Dicke model of 5 qubits with a diamagnetic term

N = 5 qubits with Pauli matrices X, Y, Z couple to an untruncated mode through q = a + a† and y = ΣXᵢ/√N. In units of a's quantum,
H = a†a + 0.25ΣZᵢ + 0.25q² + qy.
Enclose the ground energy E over all spin sectors, and ⟨q²⟩.

Bounds are rounded outwards (lower ones down, upper ones up), and product states' energies are rounded up. Gaps come from the printed numbers.

With |A|² = A†A, a†a = |a − a†|²/4 + q²/4 − 1/2, so the commuting coordinates x = (q, y) have the potential xᵀKx/4, with K = [2, 2; 2, 0]. The qubits' splitting is Δ = 0.5. If their total spin were an oscillator (Holstein–Primakoff), the squared frequencies would be the eigenvalues of diag(1, 0.5)(K + diag(0, 0.5)), so z² − 2.25z − 1.5 = 0 and z ≈ −0.538, 2.79. A negative root means that ⟨X⟩ = 0 is unstable at large N, so there is no estimate. A product state with ⟨X⟩ = 0.968, and each mode in its best Gaussian state, gives E ≤ −2.4491. Ritz's method on 486 permutation-symmetric states about ⟨X⟩ = 0 gives E ≤ −2.4664, a gain of C ≈ 0.0173.

From below, subtract |A|²/4 for one operator A on each mode and each qubit, as if the ground state were a Gaussian in x.
For a: A = (a − a†) + 1.39q + 1.39y. Its commutator leaves (1.39 − 1)/2 = 0.195.
For a qubit: A = −icY + 1.42(X − y/√5) + (0.21q + 0.24y)/√5. Its own X has the weight 1.42 + (0.24 − 1.42)/5 = 1.184, so c = 0.5/1.184 ≈ 0.42230 makes the commutator supply 0.25Z. In the sum over the group, Σ(X − y/√N)² = N − y² and its cross terms cancel, so the group costs 5(c² + 1.42²)/4 ≤ 2.7435.
Let W's rows be the linear forms in x that end each A. What is left of K is
K + diag(0, 1.42²) − WᵀW = [0.0238, 0.0175; 0.0175, 0.0267].
That is positive semidefinite, with the nonzero pivots 0.024, 0.014, so E ≥ 0.195 − 2.7435 = −2.5485.

With more digits, and with parts of W left out:
restriction | lower bound | gap/C | time
no x in the mode's A (adiabatic) | −3.157 | 40 | 20 ms
W diagonal | −3.189 | 42 | 20 ms
no q in the qubits' A | −2.536 | 4.0 | 20 ms
no y in the mode's A | −3.105 | 37 | 20 ms
no restriction | −2.5265 | 3.5 | 20 ms

Re-optimized squares give H + 0.05q² ≥ −2.2873 and H − 0.05q² ≥ −2.8178. Subtracting E ≤ −2.4664 and dividing shows 3.582 ≤ ⟨q²⟩ ≤ 7.028 in the ground state, where a's vacuum has 1.

With one thing changed, and C taken afresh in each row:
change | product state's ⟨X⟩ | its energy | oscillator estimate | E | gap/C
mode–qubit couplings × 0.25 | 0 | −1.042893 | −1.067967 | [−1.067558, −1.067507] | 0.0021
× 0.5 | 0 | −1.0428 | −1.2500 | [−1.1729, −1.1687] | 0.033
× 0.75 | 0.896 | −1.476 | unstable | [−1.600, −1.542] | 0.88
× 1.5 | 0.994 | −5.4873 | unstable | [−5.5244, −5.4910] | 9.0
× 2 | 0.998 | −9.8319 | unstable | [−9.8533, −9.8332] | 15
each N × 4 | 0.968 | −10.417 | unstable | [−10.482, −10.431] | 3.6
each N × 20 | 0.968 | −52.917 | unstable | [−52.979, −52.931] | 3.4